Choosing N-representability conditions beyond P, Q and G: 8 electrons in 8 orbitals of acetylene beside the methyl cation, 1.90 Å apart

Acetylene beside the methyl cation, stacked in parallel 1.90 Å apart (atoms 1 to 4 are the first one's). Bond lengths in Å: C1–C2 1.19; C1–H3, C2–H4 1.05. We keep 8 electrons in 8 localized RHF/cc-pVDZ orbitals, and freeze the other 14. Filled in the mean field: 1 = σ(C1–H3), 2 = σ(C2–H4), 3 = p(C1) + p(C2) − p(C5), 4 = π(C1–C2). Empty: 5 = p(C1) + p(C2) + p(C5), 6 = π*(C1–C2), 7 = σ*(C1–H3), 8 = σ*(C2–H4).

H = Σ h_pq E_pq + ½ Σ (pq|rs)(E_pq E_rs − δ_qr E_ps), where E_pq = a_p†a_q + b_p†b_q, and a and b annihilate up and down electrons. Our bounds are for this finite model, defined by these rounded integrals, with h_pq = h_qp, (pq|rs) = (qp|rs) = (rs|pq) and all others zero. Repulsion integrals under 8 were replaced by their mean field. All energies are in millihartree.
h11 = −3622, h22 = −3623, h33 = −3566, h44 = −3522, h55 = −2563, h66 = −3255, h77 = −2543, h88 = −2544, h12 = 31, h13 = 25, h15 = 18, h17 = −379, h18 = −12, h23 = 25, h25 = 18, h27 = −12, h28 = −379, h34 = 1, h35 = −434, h37 = 15, h38 = 15, h57 = −28, h58 = −28, h78 = −21
(11|11) = 721, (11|22) = 219, (11|33) = 359, (11|44) = 386, (11|55) = 282, (11|66) = 420, (11|77) = 666, (11|88) = 207, (22|22) = 721, (22|33) = 359, (22|44) = 386, (22|55) = 282, (22|66) = 420, (22|77) = 207, (22|88) = 666, (33|33) = 504, (33|44) = 427, (33|55) = 427, (33|66) = 425, (33|77) = 338, (33|88) = 338, (44|44) = 495, (44|55) = 320, (44|66) = 493, (44|77) = 363, (44|88) = 363, (55|55) = 528, (55|66) = 318, (55|77) = 267, (55|88) = 267, (66|66) = 518, (66|77) = 392, (66|88) = 392, (77|77) = 684, (77|88) = 195, (88|88) = 684
(13|13) = 15, (14|14) = 19, (16|16) = 36, (17|17) = 154, (23|23) = 15, (24|24) = 19, (26|26) = 35, (28|28) = 154, (34|34) = 21, (35|35) = 103, (36|36) = 12, (37|37) = 9, (38|38) = 9, (46|46) = 138, (47|47) = 12, (48|48) = 12, (67|67) = 21, (68|68) = 21
(11|13) = −11, (11|15) = −18, (11|17) = 24, (11|18) = 12, (11|23) = 10, (11|28) = 35, (11|35) = 67, (11|37) = −8, (11|46) = 127, (22|13) = 9, (22|17) = 35, (22|23) = −11, (22|25) = −18, (22|27) = 12, (22|28) = 24, (22|35) = 67, (22|38) = −8, (22|46) = −127, (33|17) = 72, (33|28) = 72, (33|35) = 28, (44|17) = 82, (44|28) = 82, (44|35) = 84, (55|17) = 44, (55|28) = 44, (55|35) = −89, (66|17) = 91, (66|28) = 91, (66|35) = 89, (77|13) = −8, (77|15) = −16, (77|17) = −23, (77|18) = 11, (77|23) = 9, (77|28) = 32, (77|35) = 63, (77|46) = 119, (88|13) = 9, (88|17) = 32, (88|23) = −8, (88|25) = −16, (88|27) = 11, (88|28) = −24, (88|35) = 62, (88|46) = −119
(13|15) = 10, (13|37) = 10, (13|46) = −9, (14|16) = 24, (14|47) = 13, (14|67) = 17, (15|46) = −8, (16|26) = −9, (16|34) = −8, (16|47) = 17, (16|67) = 24, (17|28) = 10, (17|35) = 27, (17|46) = 36, (23|25) = 10, (23|38) = 10, (23|46) = 9, (24|26) = −24, (24|48) = 13, (24|68) = −17, (25|46) = 8, (26|34) = 8, (26|48) = −17, (26|68) = 24, (28|35) = 26, (28|46) = −36, (34|45) = 10, (36|56) = 8, (47|67) = 16, (48|68) = −16

How cheaply can we bound the energy E of the lowest singlet to within 2? The variational 2-RDM (two-electron reduced density matrix) lower bound, or bootstrap, is a semidefinite program. Its unknowns are the one- and two-body moments (expectation values), and it minimizes ⟨H⟩ under conditions that the true state meets. The moments that it finds, the minimizer, need not be those of any state. They can be taken real, and averaged over spin rotations. We start with the sum rules ⟨N⟩ = 8, ⟨E_pq N⟩ = 8⟨E_pq⟩ and ⟨S²⟩ = 0, and with ⟨O†O⟩ ≥ 0 for every O that removes two electrons (the P condition), adds two (Q) or moves one (G). At each step we try further conditions, going on to larger ones, up to a limit, if none gains much. We shortlist them by their results, and from that list keep the cheapest that meets the target, or else the cheapest that gains at least three quarters as much as the best.

For orbital 1, say, α1 = a1†a1, β1 = b1†b1, α1′ = 1 − α1, n1 = E11, m1 = 2 − n1, S1 is its spin, and z1, s1 and d1 project on zero, single and double occupation. A configuration lists the number of electrons in each orbital. The upper bound comes from a truncated configuration-interaction (CI) trial state, here multireference CISD (up to two electrons moved from 22220000 or 22200200), at −17925.52. Its main configurations, with their weights rounded down, are 22220000 94.6%, 22200200 2.7%, 22022000 0.82%, 20220002 0.56%, 02220020 0.56%, 21210101 0.16%. We build several such states with the help of full CI, which is affordable here, and pick one with a small error. Full CI also guides the search, by showing how much is left to gain. Numbers are computed in floating point unless they are called proved. Proved bounds are rounded outwards. Unproved energies and gains can be off by 1 in their last digit, as we round them so that they add up. Working uses the printed numbers, an expectation value given without working uses the unrounded moments, and a 0 may be a small number rounded.

Step 1. P, Q and G give −17932.75, which leaves a gap of 7.23. We show a few of the moments, rounded, in units of 10⁻⁴. We mostly pick ones that differ a lot from the trial state's, or that a test below depends on.
moment | meaning | trial state | minimizer
z1 | σ(C1–H3) empty | 62 | 84
m3n5 | holes in orbital 3 times electrons in orbital 5 | 362 | 433
m3n6 | holes in orbital 3 times electrons in π*(C1–C2) | 13 | 351
m4n5 | holes in π(C1–C2) times electrons in orbital 5 | 14 | 319
n5n6 | electrons in orbital 5 times electrons in π*(C1–C2) | 14 | 420
S1·S6 | spin correlation of σ(C1–H3) and π*(C1–C2) | 2 | 8
E71² | a pair from σ(C1–H3) to σ*(C1–H3) | −1509 | −1689
Against the trial state, the minimizer changes the terms of H that move no electrons by +9.7. Among the others, it saves most on moving a pair from σ(C1–H3) to σ*(C1–H3) (−2.8), then a pair from σ(C2–H4) to σ*(C2–H4) (−2.7), then a pair from orbital 3 to orbital 5 (−1.4).
With K = n5 + n6 + n7 + n8 electrons excited, ⟨K(K − 1)⟩/⟨K⟩ would be 1 for double excitations alone. It is 1.04 in the trial state and 2.38 in the minimizer, whose excitations come in larger bunches.

Erdahl's T1 condition is ⟨O†O + OO†⟩ ≥ 0 for any sum O of products of three annihilators. The three-body terms cancel. T2 is like T1, but for products of a creator followed by two annihilators. The negative eigenvalues of the whole T1 matrix, over spin orbitals, add up to −2554 in those units, with most weight on products of the orbitals 345 (7%), 167 (6%), 268 (6%) and 346 (5%). Those of T2 add up to −12812, led by 6†45 (4%), 6†46 (3%), 4†36 (2%) and 4†17 (2%).

To find the numbered tests, we scan thousands of simple inequalities at the minimizer, and pick a few that it breaks, favouring short ones with a large estimated gain.

(1) The spin of π*(C1–C2) can couple to σ(C1–H3) only while that holds one electron, and S1·S6 is −¾ in a singlet and ¼ in a triplet. So S1·S6 ≤ ¼ s1.
⟨¼ s1 − S1·S6⟩ = ¼(11) − 8 = −5.25, which is impossible. The trial state gives 4.5. Mixing in 5.25/9.75 ≈ 54% of the trial state would repair it, so alone it can close at most that much of the gap.

(2) An odd number of electrons in orbitals 3, 4 and 5 leaves a net spin. With Y = m3 + m4 − n5 − 1 and T = S3 + S4 + S5, Y + 2Tz is odd, so its square is at least 1, and averaging over rotations gives 3Y² + 4T² ≥ 3.
⟨Y²⟩ = ⟨1 − m3 − m4 + 3 n5 + 2 z3 + 2 z4 + 2 d5 + 2 m3m4 − 2 m3n5 − 2 m4n5⟩ = 10000 − 233 − 660 + 3(232) + 2(107) + 2(304) + 2(99) + 2(240) − 2(433) − 2(319) = 9799
⟨T²⟩ = ⟨¾ s3 + ¾ s4 + ¾ s5 + 2 S3·S4 + 2 S3·S5 + 2 S4·S5⟩ = ¾(19) + ¾(53) + ¾(35) + 2(11) + 2(−18) + 2(−18) ≈ 30
⟨3Y² + 4T² − 3⟩ = 3(9799) + 4(30) − 30000 = −483, which is impossible. The trial state gives 16.2.

T2′ extends T2 by letting each of its two squares add its own single annihilators, on any of the same orbitals, to O. Braces limit O to some orbitals. Three sets in braces give the orbitals for each of O's three factors. Doublet or quartet limits O to that spin. We can ask that a few orbitals have a positive reduced density matrix, with only the electron numbers and spins that the other orbitals can complete. Its higher moments are new unknowns, shared with any other condition on those orbitals.
A condition's cost is its number of Lagrange multipliers: one for an equation or inequality, and r(r + 1)/2 for each spin block with r rows, which makes 6304 for P, Q and G. Its least eigenvalue is that of its matrix at the current minimizer, in the moments' units, with a row for each distinct product of operators. Its gain is the rise in the bound when we add it and solve again. A density matrix has a row for each allowed state. Higher moments are chosen to make the least eigenvalue as large as possible, even where kept conditions share them.
To search for good orbitals for a type of condition, we estimate the gains of many choices, solve with up to three of the most promising, and list the best. Other candidates may just take the orbitals of a numbered test. In all we solve with 12 conditions, and list 7.
condition | cost | least eigenvalue | gain
(1) alone | 1 | – | 0.06
T2′ on {3,5} | 81 | −2.7 | 0.07
density matrix of {3,4,5} | 105 | −3.2 | 0.36
quartet T1 on {1,2,3,4,5,6} | 210 | −24 | 0.55
T1 on {1,4,6,7} | 220 | −35 | 1.70
T1 on {1,2,6}{1,2,6}{4,7,8} | 423 | −31 | 1.85
density matrix of {1,4,6,7} | 945 | −0.77 | 1.86
We keep T1 on {1,4,6,7}, and the gap falls to 5.53.

Step 2.
moment | meaning | trial state | minimizer
z2 | σ(C2–H4) empty | 61 | 84
m2n6 | holes in σ(C2–H4) times electrons in π*(C1–C2) | 38 | 164
m3n6 | holes in orbital 3 times electrons in π*(C1–C2) | 13 | 385
n5n6 | electrons in orbital 5 times electrons in π*(C1–C2) | 14 | 421
E82² | a pair from σ(C2–H4) to σ*(C2–H4) | −1511 | −1692
⟨K(K − 1)⟩/⟨K⟩ is 2.34, against 1.04 in the trial state.

The negative eigenvalues of T1 add up to −2214, led by 268 (8%), 366 (7%), 258 (5%) and 345 (5%). Those of T2 add up to −11408, led by 6†45 (5%), 4†36 (3%), 6†46 (3%) and 4†28 (2%).

(3) This tests the amplitude for moving two electrons from σ(C2–H4) and π*(C1–C2) to π(C1–C2) and σ*(C2–H4) with the T2 operators u = b2†a2a8 and v = b4†a2a6, writing (u,v) for ⟨u†v + vu†⟩.
(u,u) = ⟨α2β2′α8 + α2′β2α8′⟩ = ⟨½ m2 − z2 + ⅔ S2·S8⟩ = ½(179) − 84 + ⅔(−6) = 1.5
(v,v) = ⟨α2β4′α6 + α2′β4α6′⟩ = ⟨½ m2 − ¼ m2m4 − ¼ m2n6 + ¼ m4n6 + ⅓ S2·S4 + ⅓ S2·S6 + ⅓ S4·S6⟩ = ½(179) − ¼(109) − ¼(164) + ¼(1239) + ⅓(−9) + ⅓(10) + ⅓(−7) = 329
(u,v) = ⟨−a8†b4†b2a6⟩ = ⟨−⅓ E42E86 − ⅙ E82E46⟩ = −⅓(278) − ⅙(−120) ≈ −73
For O = 6u + v, (O,O) = 36(1.5) + 329 + 12(−73) = −493, which is impossible. The trial state gives 89. So alone it can close at most 493/582 ≈ 85% of the gap.

(4) W = S2·S4 − S2·S6 vanishes unless σ(C2–H4) has an unpaired electron. If only orbital 4 has one too, W ≥ −¾, and if only 6 has, W ≥ −¼. If both have, W is 0 in the quartet and ±½√3 in the doublets. So, rounding down, W ≥ −⅞ s2.
⟨⅞ s2 + S2·S4 − S2·S6⟩ = ⅞(11) + (−9) − 10 ≈ −9.4, which is impossible. The trial state gives 8.5. So alone it can close at most 9.4/17.9 ≈ 53% of the gap.

(5) An odd number of electrons in σ(C2–H4), π*(C1–C2) and σ*(C2–H4) leaves a net spin. With Y = m2 − n6 − n8 + 1 and T = S2 + S6 + S8, Y + 2Tz is odd, so 3Y² + 4T² ≥ 3.
⟨Y²⟩ = ⟨1 + 3 m2 − n6 − n8 + 2 z2 + 2 d6 + 2 d8 − 2 m2n6 − 2 m2n8 + 2 n6n8⟩ = 10000 + 3(179) − 656 − 175 + 2(84) + 2(313) + 2(81) − 2(164) − 2(337) + 2(106) = 9872
⟨T²⟩ = ⟨¾ s2 + ¾ s6 + ¾ s8 + 2 S2·S6 + 2 S2·S8 + 2 S6·S8⟩ = ¾(11) + ¾(30) + ¾(13) + 2(10) + 2(−6) + 2(−12) = 24.5
⟨3Y² + 4T² − 3⟩ = 3(9872) + 4(24.5) − 30000 = −286, which is impossible. The trial state gives 8.8.

We solve with 15 conditions, and list 10.
condition | cost | least eigenvalue | gain
(5) alone | 1 | – | 0.13
(3) alone | 1 | – | 0.47
(4) alone | 1 | – | 0.06
(5) for every choice of orbitals | 56 | – | 0.18
T2′ on {2,6} | 81 | −14 | 0.05
quartet T1 on {1,2,4,5,6,8} | 210 | −16 | 0.37
T1 on {2,4,6}{1,2,4,8}{1,2,6,8} | 796 | −36 | 2.17
density matrix of {2,4,6,8} | 945 | −0.73 | 1.75
density matrix of {1,4,6,7} | 945 | −0.11 | 0.16
T2′ on {1,2,4,6,8}†{2,8}{2,4,8} | 1395 | −41 | 1.62
The last addition has cut the gain of the density matrix of {1,4,6,7} from 1.86 to 0.16. We keep T1 on {2,4,6}{1,2,4,8}{1,2,6,8}, and the gap falls to 3.36.

Step 3.
moment | meaning | trial state | minimizer
m3n6 | holes in orbital 3 times electrons in π*(C1–C2) | 13 | 331
m4n6 | holes in π(C1–C2) times electrons in π*(C1–C2) | 1153 | 1177
n5n6 | electrons in orbital 5 times electrons in π*(C1–C2) | 14 | 333
E53² | a pair from orbital 3 to orbital 5 | −1818 | −1973
E82² | a pair from σ(C2–H4) to σ*(C2–H4) | −1511 | −1585
⟨K(K − 1)⟩/⟨K⟩ is 2.05, against 1.04 in the trial state.

The negative eigenvalues of T1 add up to −1382, led by 157 (7%), 258 (7%), 366 (7%) and 346 (6%). Those of T2 add up to −7036, led by 6†45 (3%), 4†36 (3%), 6†46 (3%) and 3†17 (2%).

(6) An odd number of electrons in orbital 3, π(C1–C2) and π*(C1–C2) leaves a net spin. With Y = m3 + m4 − n6 − 1 and T = S3 − S4 − S6, Y + 2Tz is odd, so 3Y² + 4T² ≥ 3.
⟨Y²⟩ = ⟨1 − m3 − m4 + 3 n6 + 2 z3 + 2 z4 + 2 d6 + 2 m3m4 − 2 m3n6 − 2 m4n6⟩ = 10000 − 233 − 616 + 3(628) + 2(106) + 2(284) + 2(293) + 2(229) − 2(331) − 2(1177) = 9843
⟨T²⟩ = ⟨¾ s3 + ¾ s4 + ¾ s6 − 2 S3·S4 − 2 S3·S6 + 2 S4·S6⟩ = ¾(21) + ¾(48) + ¾(43) − 2(−1) − 2(−1) + 2(−11) = 66
⟨3Y² + 4T² − 3⟩ = 3(9843) + 4(66) − 30000 = −207, which is impossible. The trial state gives 311. So alone it can close at most 207/518 ≈ 40% of the gap.

A triangle inequality says that the probabilities of an occupation pattern on three spin orbitals and of its opposite have a nonnegative sum.
We solve with 25 conditions, and list 12. From a long list like this one we also drop some at random, but never the best of all.
condition | cost | least eigenvalue | gain
(6) alone | 1 | – | 0.02
(6) for every choice of orbitals | 168 | – | 0.03
T2′ on {3,5}†{2,3}{5,8} | 336 | −7.4 | 0.08
T1 on {1,2,3,5,7} | 875 | −28 | 0.19
density matrix of {1,2,7,8} | 945 | −0.82 | 0.37
all triangle inequalities | 1120 | −9.8 | 0.04
T2 on {1,2,3,5}†{1,3}{3,5,7} | 1200 | −19 | 0.20
T1 on {1,2,3,5,7,8} | 2695 | −31 | 0.51
quartet T2 on {1,2,3,5,7}†{1,3,5,7,8}{2,3,5,7,8} | 2850 | −25 | 0.51
quartet T2 on {1,2,3,5,7,8} | 4095 | −28 | 0.59
T1 on {1,2,3,5,6,7,8} | 6958 | −32 | 0.70
T2 on {1,2,3,5,7}†{2,3,5,7}{1,2,3,5,7} | 8535 | −38 | 0.45
We keep quartet T2 on {1,2,3,5,7,8}, and the gap falls to 2.77.

Step 4.
moment | meaning | trial state | minimizer
m1m4 | holes in σ(C1–H3) times holes in π(C1–C2) | 26 | 44
m1n7 | holes in σ(C1–H3) times electrons in σ*(C1–H3) | 258 | 285
m3n6 | holes in orbital 3 times electrons in π*(C1–C2) | 13 | 382
n5n6 | electrons in orbital 5 times electrons in π*(C1–C2) | 14 | 374
E53² | a pair from orbital 3 to orbital 5 | −1818 | −1951
Against the trial state, the minimizer changes the terms of H that move no electrons by +5.46. Among the others, it saves most on moving a pair from orbital 3 to orbital 5 (−1.37), then a pair from σ(C2–H4) to σ*(C2–H4) (−1.03), then a pair from σ(C1–H3) to σ*(C1–H3) (−1.02).
⟨K(K − 1)⟩/⟨K⟩ is 2.00, against 1.04 in the trial state.

The negative eigenvalues of T1 add up to −813, led by 366 (17%), 445 (12%), 147 (5%) and 268 (5%). Those of T2 add up to −4693, led by 4†36 (10%), 6†45 (10%), 6†46 (4%) and 5†66 (3%).

(7) This tests the amplitude for moving a pair from σ(C1–H3) to π(C1–C2) with the T2 operators u = b4†a1a7, v = b1†a4a7 and w = b2†a4a7.
(u,u) = ⟨α1β4′α7 + α1′β4α7′⟩ = ⟨½ m1 − ¼ m1m4 − ¼ m1n7 + ¼ m4n7 + ⅓ S1·S4 + ⅓ S1·S7 + ⅓ S4·S7⟩ = ½(166) − ¼(44) − ¼(285) + ¼(36) + ⅓(−16) + ⅓(−8) + ⅓(1) ≈ 2.1
(v,v) = ⟨β1′α4α7 + β1α4′α7′⟩ = ⟨½ m4 − ¼ m1m4 + ¼ m1n7 − ¼ m4n7 + ⅓ S1·S4 + ⅓ S1·S7 + ⅓ S4·S7⟩ = ½(612) − ¼(44) + ¼(285) − ¼(36) + ⅓(−16) + ⅓(−8) + ⅓(1) ≈ 350
(w,w) = ⟨β2′α4α7 + β2α4′α7′⟩ = ⟨½ m4 − ¼ m2m4 + ¼ m2n7 − ¼ m4n7 + ⅓ S2·S4 + ⅓ S2·S7 + ⅓ S4·S7⟩ = ½(612) − ¼(48) + ¼(95) − ¼(36) + ⅓(−16) + ⅓(4) + ⅓(1) ≈ 305
(u,v) = ⟨−a4†b4†b1a1⟩ = ⟨−½ E41²⟩ = −½(71) = −35.5
(u,w) = ⟨−a4†b4†b2a1⟩ = ⟨−½ E41E42⟩ = −½(−37) = 18.5
(v,w) = ⟨b2†b1α4′ − b2†b1α7⟩ = ⟨⅓ E21m4 − ⅓ E21n7 − ⅙ E24E41 − ⅙ E71E27⟩ = ⅓(−7) − ⅓(−6) − ⅙(0) − ⅙(4) = −1
For O = 20u + 2v − w, (O,O) = 400(2.1) + 4(350) + 305 + 80(−35.5) − 40(18.5) − 4(−1) = −1031, which is impossible. The trial state gives 302.

We solve with 8 conditions, and list 7.
condition | cost | least eigenvalue | gain
T2 on {1,2,4}†{7}{1,4} | 99 | −2.6 | 0.05
T1 on {1,2,6,7,8} | 875 | −7.0 | 0.08
all triangle inequalities | 1120 | 0 | 0.00
quartet T1 | 1596 | −10 | 0.31
T2 on {1,2,4,5,6}†{3,4,5,6}{1,3,4,5,6} | 8535 | −87 | 0.07
all of T1 | 15792 | −76 | 1.09
T2′ on {1,2,4,5,6,7}†{1,4,5,6}{2,4,6,7} | 19371 | −125 | 0.46
We keep all of T1, and the gap falls to 1.68.

These four additions cost 20903, and meet the target. Leaving out each addition in turn would lose 0.00, 0.00, 0.06 and 1.09. So quartet T2 on {1,2,3,5,7,8}, the costliest that the target can spare, could now be dropped, which would save 4095 and leave a gap of 1.74. For comparison, P, Q and G would leave 1.74 with all of T1 at a cost of 15792, or 0.93 with all of T2′ at a cost of 164856.

For the conditions that we kept, the Lagrange multipliers write H as a constant plus terms with nonnegative expectation values (a sum-of-squares certificate, too long to print). Rounding them and the trial state, checking in exact arithmetic and rounding the result outwards proves −17927.21 ≤ E ≤ −17925.51.
Evaluating the certificate in the trial state shows where the remaining gap is, rounded so as to add up: 0.12 in P, 0.06 in Q, 1.03 in G, 0.02 in quartet T2 on {1,2,3,5,7,8} and 0.45 in all of T1. The other conditions have under 0.01 each. Full CI gives −17926.37, so 0.85 of the gap is the trial state's own error.